The dipole moment μ_z of FCO from energy bounds alone

FCO lies in the yz plane, with z pointing from C to O and F on the +y side. It has F–C = 1.32 Å, C–O = 1.17 Å and ∠FCO = 128°. Ĥ is the Coulomb Hamiltonian of 13 electrons (10 more are frozen) in 9 orbitals: 6a′² 7a′² 1a″² 8a′² 9a′² 2a″² 10a′¹ of Hartree–Fock (ROHF) in cc-pVDZ, and the lowest 2 of the 3 virtual combinations closest to the STO-3G space. Its rounded integrals define a finite-basis problem, not the continuum one. Energies are in mEh, with totals counted from E(ROHF) = −212.121 Eh. The spin-averaged Fock levels are 6a′ −888 (67% on F), 7a′ −761 (72% on F), 1a″ −753 (79% on F), 8a′ −733 (70% on O), 9a′ −588 (71% on O), 2a″ −578 (66% on O), 10a′ −200 (74% on C), 3a″ 223 (66% on C) and 11a′ 529 (63% on C). Percentages are uncertified weights of orbitals on atoms and, below, of vectors in excitations i → a of the ROHF determinant (only the largest are listed).

ψ is the lowest of 954 ²A′ states (in Cs), and A is the dipole moment μ_z, Σqz over all charges q, about the centre of nuclear charge (in D). Operators are projected on these states. Enclose ⟨A⟩ in ψ from the concavity of the lowest energy of Ĥ + λA, using a sharp floor under the second level and these trial states, found anew at each λ in fixed orbitals: Ritz vectors in the Hartree–Fock determinant's Krylov spaces. Bounds are rounded outwards. Widths are taken from the printed bounds; other table entries, intermediate steps and diagnostics use unrounded values.

As exceptions, the worked example's bounds on ⟨A⟩, its δ, each λ* and ratios quoted in the text come from the printed numbers. The Ritz bound U is rounded up, and Temple's L down.

Shell by shell, ROHF gives −0.323 (frozen electrons) + 2×2.805 (6a′) + 2×2.237 (7a′) + 2×3.285 (1a″) − 2×3.528 (8a′) − 2×2.955 (9a′) − 2×2.849 (2a″) + 1.142 (10a′) ≈ −1.19. A's spectrum lies between A₋ = −22.4 and A₊ = 26.7. With ψ as a trial state, the lowest ²A′ level of Ĥ + λ(A + 1.2) obeys E₀(λ) ≤ E₀(0) + λ(⟨A⟩ + 1.2). So ⟨A⟩ is enclosed by a Ritz bound U ≥ E₀(0) and Temple's L = E − σ²/(β − E) ≤ E₀(±λ), where E and σ are a trial state's mean energy and spread. β is the second level (at λ = 0, 83% 9a′ → 10a′) rounded down, and is proved by an untimed Cholesky factorization after lifting the lowest state. λ is in mEh per D.

Krylov 6 (6 functions) has U = −71.68. At λ = 10, L = −70.328 − 23.999²/(190 + 70.328) ≈ −72.55, so ⟨A⟩ ≥ −1.2 + (−72.55 + 71.68)/10 ≈ −1.3. At λ = −10, L = −78.603 − 29.927²/(135 + 78.603) ≈ −82.80, so ⟨A⟩ ≤ −1.2 + (−71.68 + 82.80)/10 ≈ 0.0.
λ | E | σ | β | L | ⟨A⟩
−50 | −163.45 | 74.9 | −24 | −203.70 | ≤ 1.5
−20 | −91.16 | 36.7 | 101 | −98.16 | ≤ 0.2
−10 | −78.60 | 29.9 | 135 | −82.80 | ≤ 0.0
−5 | −74.44 | 27.6 | 151 | −77.82 | ≤ 0.1
−2 | −72.62 | 26.4 | 160 | −75.63 | ≤ 0.8
0 | −71.68 | 25.8 | 165 | −74.50 | –
2 | −70.97 | 25.2 | 171 | −73.60 | ≥ −2.2
5 | −70.32 | 24.6 | 178 | −72.75 | ≥ −1.5
10 | −70.33 | 24.0 | 190 | −72.55 | ≥ −1.3
20 | −74.46 | 24.1 | 205 | −76.55 | ≥ −1.5
50 | −118.79 | 38.6 | 169 | −123.96 | ≥ −2.3

Summed over excited states, the uncertified curvature −E₀″(0) is χ = 2×1.32²/501 (36% 6a′ → 10a′) + 2×1.42²/538 (23% 10a′ → 11a′) + 2×2.02²/720 (26% 9a′ → 11a′) + 2×1.62²/825 (28% 8a′ → 11a′) + … ≈ 0.0575. If the uncertainty δ = U − L(0) = 2.82 and χ stayed constant, ±λ would give a width of 2δ/λ + χλ, which is least, 1.1, at λ* = √(5.64/0.0575) ≈ 9.9. Of the actual 1.3, rounding aside, about 48% comes from curvature, 43% from the errors of L and the rest from the error of U. Upper bounds E cannot replace L: doing so at λ = ±0.5 would claim [−0.8015, −0.7736], and miss the true −0.7654.

For each trial space, trying round λ in a range set by λ*, the excitation gap and A's spread, and with the width in units of 0.424, the distance from ROHF's −1.189 to the uncertified true −0.765:
trial | dimension | ms each | δ | λ* | best λ tried | lower | upper | width
ROHF | 1 | <0.1 | 630 | 150 | 50, −20 | −22 | A₊ | 110
Krylov 2 | 2 | 4 | 110 | 62 | 50, −20 | −6 | 10 | 38
Krylov 4 | 4 | 7 | 16 | 24 | ±20 | −2.0 | 1.6 | 8.5
Krylov 6 | 6 | 10 | 2.8 | 9.9 | ±10 | −1.3 | 0.0 | 3.1
Krylov 8 | 8 | 13 | 0.58 | 4.5 | ±5 | −1.01 | −0.47 | 1.3
Krylov 12 | 12 | 19 | 0.024 | 0.91 | ±1 | −0.82 | −0.71 | 0.26
Krylov 16 | 16 | 26 | 0.0014 | 0.22 | ±0.2 | −0.778 | −0.752 | 0.061

From Krylov 6 to Krylov 16, δ shrinks 2000-fold and the width 50-fold. The ROHF value, −1.1892, is first excluded by Krylov 8, and Krylov 16 proves that correlation in this space raises ⟨A⟩ by 0.411 to 0.438 D. ⟨A⟩ is negative, as Krylov 8 is the first to prove. Of the uncertified shift, 0.424, changes of occupation (chiefly 9a′ −0.020, 2a″ −0.052, 10a′ +0.015, 3a″ +0.068 and 11a′ +0.027) supply 0.131. The other 0.293 is off-diagonal, A_pq times the density matrix, with its largest terms from 1a″–2a″ (2×2.45×0.0146 ≈ 0.072), 2a″–3a″ (2×2.55×0.0140 ≈ 0.071) and 9a′–10a′ (2×1.69×0.0198 ≈ 0.067).

Varying C–O, with new orbitals but λ kept near its best value above, Krylov 16 gives:
C–O | ROHF value | β − U | δ | λ | lower | upper
1.00 Å | −0.15 | 302 | 0.00014 | ±0.1 | 0.0497 | 0.0567
1.17 Å | −1.19 | 237 | 0.0014 | ±0.2 | −0.778 | −0.752
1.40 Å | −2.33 | 152 | 0.014 | ±0.5 | −1.494 | −1.394
1.90 Å | −2.48 | 30 | 66 | ±1 | −69 | 63

So ⟨A⟩ falls at each step up to 1.40 Å, and it has opposite signs at 1.00 Å and 1.17 Å.